Exact dimer ground states of a spin-½ chain with one dimer per cell

Each cell n ∈ ℤ has spins aₙ and bₙ of length ½ (ħ = 1), in that order. With Tₙ = aₙ + bₙ,

H = D + λV, D = Σₙ 0.5 Tₙ², V = Σₙ [aₙ·Tₙ₊₁ + 2 bₙ·Tₙ₊₁ + 2 bₙ₊₁·Tₙ].

Singlets on these dimers have energy 0. Bracket the range −λ₋ ≤ λ ≤ λ₊ in which no state is lower.

Bounds are rounded outwards (lower ones down, upper ones up). Percentages come from the printed bounds.

If C is a spin, or a sum of spins, outside a dimer of total spin T, and has length at most ℓ, then −r T²/2 ≤ C·T ≤ ℓ T²/2, with r = 1 for ℓ = ½ and ℓ + 1 otherwise, the triplet being the worst case. H ≥ 0 as long as each dimer's term in D pays for its terms in λV.

For λ > 0, the terms of V, grouped by dimer, obey (aₙ₋₁ + bₙ₋₁ + bₙ₊₁)·Tₙ + (bₙ₋₁ + bₙ₊₁)·Tₙ ≥ −(5/2 + 2) Tₙ²/2, so λ₊ ≥ 2/9. H is also the sum of the translates of

0.2 T₁² + 0.175 T₂² + 0.125 T₃² + λ[0.5 a₁·T₂ + 0.5 a₂·T₃ + 0.4 b₁·T₂ + 1.6 b₂·T₃ + 1.9 b₂·T₁ + 0.1 b₃·T₂],

which on a₁…b₃ first turns negative at |λ| = 0.2674 for total spin 0, 0.2620 for 1 and 0.3300 for 2 (and no sooner for any other), so λ₊ ≥ 0.262.

Any state with ⟨λV⟩ < 0 wins once |λ| > ⟨D⟩/|⟨V⟩|. Trial states that gained little or nothing are left out. As a product state that repeats every cell, couple a₁ with b₂ to a singlet, so that ⟨a₁·b₂⟩ = −3/4. Per cell this has ⟨D⟩ = 3/4 and ⟨V⟩ = −9/4, so λ₊ ≤ 1/3. The best state of a finite run, with singlets elsewhere, gives λ₊ ≤ 0.3247 on a₁…b₄ (total spin 0), 0.3107 on a₁…b₅ (0) and 0.3029 on a₁…b₆ (0). Matrix-product states of bond dimension χ give λ₊ ≤ 0.9849/3.4641 ≤ 0.2844 (χ = 4), 0.9771/3.4882 ≤ 0.2802 (χ = 8) and 0.9763/3.5024 ≤ 0.2788 (χ = 16). Sharing each term among its copies in a cluster, equally or optimally, gives these lower bounds on λ₊:

best cluster tried of each length | equal shares | optimized | short of 0.2788 by | time
a₁…b₂ | 0.1999 | 0.1999 | 28% | 0.03 s
b₁…b₃ | 0.212 | 0.2279 | 18% | 0.03 s
a₁…b₃ | 0.233 | 0.262 | 6.0% | 0.04 s
a₁…a₄ | 0.233 | 0.262 | 6.0% | 0.05 s
a₁…b₄ | 0.243 | 0.263 | 5.7% | 0.08 s
b₁…b₅ | 0.231 | 0.265 | 4.9% | 0.1 s
a₁…b₅ | 0.248 | 0.2719 | 2.5% | 0.3 s
a₁…a₆ | 0.248 | 0.2719 | 2.5% | 0.9 s
a₁…b₆ | 0.252 | 0.2726 | 2.2% | 6 s

So 0.2726 ≤ λ₊ ≤ 0.2788. The lower bound comes from the row a₁…b₆, and the upper from the state with χ = 16, by separate certificates that are not printed.

For λ < 0, the terms of −V, grouped by dimer, obey −(aₙ₋₁ + bₙ₋₁ + bₙ₊₁)·Tₙ − (bₙ₋₁ + bₙ₊₁)·Tₙ ≥ −(3/2 + 1) Tₙ²/2, so λ₋ ≥ 2/5.

As a product state that repeats every cell, point a₁, b₁ up. Per cell this has ⟨D⟩ = 1 and ⟨V⟩ = 5/2, so λ₋ ≤ 2/5. So λ₋ = 2/5 exactly.